Zero-point energy of ²³Na²⁸Si from local energies

The ⁴Σ⁻ state of ²³Na²⁸Si, not rotating and with electron spin ignored, is modelled in cm⁻¹ on the whole line by

H = −1.336 d²/dx² + V, V = 12700y² − 100y³ + 1500y⁴, y = 1 − e⁻ˣ < 1.

Here x = 1(r − 2.7) for a bond length r in Å, and the reduced mass 12.62 u gives the kinetic coefficient K = 1.336. V was fitted to CCSD(T)/def2-TZVPP energies from 2.35 to 3.32 Å (rms error 2 cm⁻¹ about its unrounded minimum) and made to keep a single well outside that range; the rounded numbers define H.

Enclose the lowest eigenvalue E₀, and test the spectroscopic formulas for ²³Na²⁸Si against it. All claims are about this model, not about experiment.

Bounds, including any figure marked "at least", are rounded outwards (lower ones down, upper ones up). Slacks and percentages come from the printed numbers.

Expanding, V = 12700(x² − 1.008x³ + 0.7133x⁴ + …). Perturbation theory then gives levels Y₀₀ + ωₑ(v + ½) − ωₑxₑ(v + ½)², with ωₑ = 2√(1.336·12700) = 260.516410, ωₑxₑ = 1.115242 and Dunham's constant Y₀₀ = 0.060470.

A Morse curve D(y − η)² has levels (2v + 1)√(KD)(1 − η) − K(v + ½)². With D = 12713 and η = 2×10⁻⁵, V minus that curve is about −5.085×10⁻⁶ + 0.5085y − 13y² − 100y³ + 1500y⁴, which is at least −0.037 (lowest at y = −0.056). So

E₀ ≥ √(1.336·12713)·0.99998 − 1.336/4 − 0.037 ≥ 129.951.

For A = d/dx + W(y), H = K A†A + U with U = V − KW² + K(1 − y)dW/dy, so E₀ ≥ min U. A linear W repeats the Morse comparison. A term wy² in W would cancel the −100y³ at w ≈ −0.384, and keeps U bounded below for |w| < √(1500/1.336) = 33.5. Take

W = −0.5039 + 97.56y − 0.38y²,
U ≈ 130.0009 + 0.001293y − 15.48y² − 0.9415y³ + 1500y⁴.

U has minima 129.9612 at y = −0.072 and 129.9607 at y = 0.072, so E₀ ≥ 129.960. That removes 10% of the Morse bound's slack. It is still 0.079 under the best upper bound below, 130.0391928. In an uncertified grid solution the discarded K⟨A†A⟩ accounts for 0.00013 cm⁻¹, and the rest is the mean of U above the bound.

From above, take φ = exp(−97.19x − 97.7e⁻ˣ). Integrating by parts, 195.4⟨yⁿ⁺¹⟩ = (1.02 − n)⟨yⁿ⟩ + n⟨yⁿ⁻¹⟩, so ⟨y⟩ = 0.005220, ⟨y²⟩ = 0.00511824156, ⟨y³⟩ = 2.7760×10⁻⁵ and ⟨y⁴⟩ = 7.829970×10⁻⁵. The kinetic energy is 1.336·97.19/2, and

E₀ ≤ ⟨H⟩ ≈ 64.9229200 + 65.0016678 − 0.0027760 + 0.1174495, at most 130.039262.

The local energy Hφ/φ ≈ 130.18 + 2.611y − 52.51y² − 100y³ + 1500y⁴ has variance σ² = 0.062180. Also V ≥ 12700y² − 0.1, which puts E₁ above 387.6. Temple's inequality, E₀ ≥ ⟨H⟩ − σ²/(E₁ − ⟨H⟩), then lowers ⟨H⟩ by 0.062180/(387.6 − 130.039262) ≈ 0.0002414, to E₀ ≥ 130.039019.

Now multiply φ by a polynomial F(y). Any positive ψ gives Barta's bound E₀ ≥ min Hψ/ψ, which is the factorization with W = −ψ′/ψ; a linear program chooses F for it. Temple's bound uses the F of lowest energy (Ritz's). Each slack is the distance below 130.0391928, relative to the anharmonic shift |E₀ − ωₑ/2| = 0.219.

degree ≤ | Barta | slack | Temple | slack | Ritz (upper) | time
0 | 129.59 | 205% | 130.039019 | 0.079% | 130.039262 | 100 ms
2 | 129.944 | 43% | 130.03901 | 0.083% | 130.039249 | 400 ms
4 | 129.965 | 34% | 130.0391903 | 0.0011% | 130.0391934 | 500 ms
6 | 130.0368 | 1.1% | 130.0391927 | 4.6×10⁻⁵% | 130.0391928 | 800 ms
8 | 130.03909 | 0.047% | 130.0391927 | 4.6×10⁻⁵% | 130.0391928 | 1.4 s

Barta's certificate for degree ≤ 4 is F = 1 − 0.0058y + 0.07y² + 0.19y³ + 0.05y⁴. Its local energy dips to 129.9654 at y = −0.069 and 129.9651 at y = 0.064, while φ has an rms width of 0.071 in y. Sturm's theorem shows that neither F nor (H − 129.965)(Fφ)/φ has a root with y ≤ 1.

Barta's bound passes Temple's for φ alone at degree 8. For ²³Na²⁸Si the best enclosure is 130.0391927 ≤ E₀ ≤ 130.0391928 cm⁻¹. Hence ωₑ/2 = 130.258 is too high by at least 0.21, ωₑ/2 − ωₑxₑ/4 = 129.9794 is too low by at least 0.059 and ωₑ/2 − ωₑxₑ/4 + Y₀₀ = 130.039865 is too high by at least 0.00067.

Gaps and ratios use the printed bounds unless stated. Intermediate decimals and uncertified values are each rounded from full precision. The final lower bound is the table's at degree 6, and the worked certificates are lower rungs.